Nucleation of superconductivity in a film in a stepped magnetic field

The linearized Ginzburg–Landau operator H = −∂²/∂x² + (−i∂/∂y − A(x))² acts in the continuum strip, with ∂ψ/∂x = 0 at x = 0 and ∂ψ/∂x = −½ψ at x = 4.5. The field B = A′ is 0.5 for 0 < x < 2, 1 for 2 < x < 3.5 and 0 for 3.5 < x < 4.5, and A(0) = 0. Enclose E, the bottom of the spectrum.

Bounds are rounded outwards (lower ones down, upper ones up), and the least values of G and the parabolas' minima are rounded down. Gaps come from the printed numbers.

Here A = ½x, x − 1 and 2.5 in turn. For ψ = e^(iky)f(x), the potential for f is (A − k)², with lowest level E(k).

From above, take f = 63 − 4x − 4x² on 0 < x < 3.5, and 0 elsewhere.
x | ∫f² | ∫f′² | ∫Af² | ∫A²f²
0 to 2 | 87886/15 | 992/3 | 37631/15 | 159566/105
2 to 3.5 | 8523/10 | 1032 | 47727/40 | 489231/280
The best k is ⟨A⟩ ≈ 0.551588, with energy 0.2030 + 0.4868 − 0.3042, so E ≤ 0.386.

At k = 0.5, for any continuous F, expanding ∫(f′ + Ff)² ≥ 0 bounds E(k) by the least of G = F′ − F² + (A − 0.5)².
x | F | G | least
0 to 0.5 | 0.2x | 0.45 − 0.5x + 0.21x² | 0.252
0.5 to 1 | −0.06 + 0.32x | 0.5664 − 0.4616x + 0.1476x² | 0.252
1 to 1.5 | −0.14 + 0.4x | 0.6304 − 0.388x + 0.09x² | 0.250
1.5 to 2 | −0.32 + 0.52x | 0.6676 − 0.1672x − 0.0204x² | 0.251
2 to 2.5 | −0.32 + 0.52x | 2.6676 − 2.6672x + 0.7296x² | 0.251
2.5 to 3 | 0.38 + 0.24x | 2.3456 − 3.1824x + 0.9424x² | 0.279
3 to 3.5 | 3.38 − 0.76x | −9.9344 + 2.1376x + 0.4224x² | 0.280
3.5 to 4 | 11.36 − 3.04x | −128.0896 + 69.0688x − 9.2416x² | 0.320
4 to 4.5 | 4.8 − 1.4x | −20.44 + 13.44x − 1.96x² | 0.350
The boundary terms have the right sign, as F(0) = 0 ≥ 0 and F(4.5) = −1.5 ≤ 0.5, so E(0.5) ≥ 0.250, against an uncertified estimate of 0.337.

A ranges from 0 to 2.5, and beyond those k the potential only rises. In between, E(k) − k² is a minimum of functions linear in k, so it's concave and lies above its chords. Fine step potentials bound E(k) at each node:
k | E(k) ≥ | parabola below E back to the last node (rounded) | its minimum
0 | 0.518 | – | –
0.4 | 0.342 | k² − 0.8400k + 0.5180 | 0.342 at 0.4
0.49 | 0.337 | k² − 0.9456k + 0.5602 | 0.336 at 0.473
0.6 | 0.346 | k² − 1.0082k + 0.5909 | 0.336 at 0.50
1.2 | 0.596 | k² − 1.3833k + 0.8160 | 0.337 at 0.69
1.8 | 0.665 | k² − 2.8850k + 2.6180 | 0.537 at 1.44
2.5 | 0.685 | k² − 4.2714k + 5.1136 | 0.552 at 2.14
The weakest stretch, 0.4 to 0.49, gives E ≥ 0.336.

Finite elements at k = 0.484 give E ≤ 0.337066. Adding nodes where the bound is weakest, with each E(k) bounded to five places:
nodes | weakest k | lower | gap/max abs(B) | seconds
2 | 1.22 | −1.0 | 1.3 | 0.1
4 | 1.82 | 0.21 | 0.13 | 0.2
7 | 0.47 | 0.33678 | 2.9e-4 | 0.3
9 | 0.48 | 0.337011 | 5.5e-5 | 0.3
With 9 nodes, the parabolas stay above the unrounded upper bound outside [0.47, 0.51], so any minimizing k lies there.

At k = 0.484, ⟨x⟩ ≈ 0.94, ⟨(A − k)²⟩ ≈ 0.137 and E″ ≈ 1.4, and the regions hold 0.9236, 0.0757 and 6.5e-4 of the state (uncertified).